A sum of squares for two coupled anharmonic coordinates

(a) A particle in two dimensions has H = −∇² + V with V = 9x²y² + 2x² + y²/2 (ħ²/2m = 1). E₀ is its lowest energy. Enclose E₀ between a sum of squares and a Gaussian.
(b) As in (a), with V = 9x²y² + 2x² + 2y².
(c) As in (a), with V = 9x²y² + 2x² + 9y².

Bounds are rounded outwards (lower ones down, upper ones up). Gaps and percentages come from the rounded numbers as printed.

(a) For any real vector field W, H = ΣAᵢ†Aᵢ + U with Aᵢ = ∂ᵢ + Wᵢ and U = V + div W − |W|². So E₀ ≥ min U.

W = (2x/3, 2y/3) has div W = 4/3 and |W|² = 4x²/9 + 4y²/9, so
  U = 9x²y² + 14x²/9 + y²/18 + 4/3
and E₀ ≥ 4/3 > 1.33.

W = (7x/5, 7y/10) has div W = 21/10 and |W|² = 49x²/25 + 49y²/100, so
  U = 9x²y² + x²/25 + y²/100 + 21/10
and E₀ ≥ 21/10 = 2.1.

Upper bound. Let ψ² be Gaussian with variances (α, β) and mean 0, so that its kinetic energy is 1/(4α) + 1/(4β). Here ⟨V⟩ = 9αβ + 2α + β/2. With α = 1/4 and β = 1/4, E₀ ≤ (1 + 1) + (9/16 + 1/2 + 1/8) = 51/16 < 3.19.

So 2.10 ≤ E₀ ≤ 3.19, a gap of 36% of the zero-point energy. Numerically (uncertified) E₀ ≈ 3.063. On the same scale the lower bounds 1.33 and 2.10 miss it by 57% and 31%, and the upper by 4.1%.

(b) W = (7x/5, 7y/5) has div W = 14/5 and |W|² = 49x²/25 + 49y²/25, so
  U = 9x²y² + x²/25 + y²/25 + 14/5
and E₀ ≥ 14/5 = 2.8.

Upper bound. Here ⟨V⟩ = 9αβ + 2α + 2β. With α = 1/4 and β = 1/4, E₀ ≤ (1 + 1) + (9/16 + 1/2 + 1/2) = 57/16 < 3.563.

So 2.800 ≤ E₀ ≤ 3.563, a gap of 22% of the zero-point energy. Numerically (uncertified) E₀ ≈ 3.5046. On the same scale the lower bound misses it by 20%, and the upper by 1.7%.

(c) W = (4x/3, 4y/3) has div W = 8/3 and |W|² = 16x²/9 + 16y²/9, so
  U = 9x²y² + 2x²/9 + 65y²/9 + 8/3
and E₀ ≥ 8/3 > 2.666.

W = (7x/5, 3y) has div W = 22/5 and |W|² = 49x²/25 + 9y², so
  U = 9x²y² + x²/25 + 22/5
and E₀ ≥ 22/5 = 4.4.

Upper bound. Here ⟨V⟩ = 9αβ + 2α + 9β. With α = 3/10 and β = 3/20, E₀ ≤ (5/6 + 5/3) + (81/200 + 3/5 + 27/20) = 971/200 = 4.855.

So 4.400 ≤ E₀ ≤ 4.855, a gap of 9.4% of the zero-point energy. Numerically (uncertified) E₀ ≈ 4.8249. On the same scale the lower bounds 2.666 and 4.400 miss it by 45% and 8.8%, and the upper by 0.62%.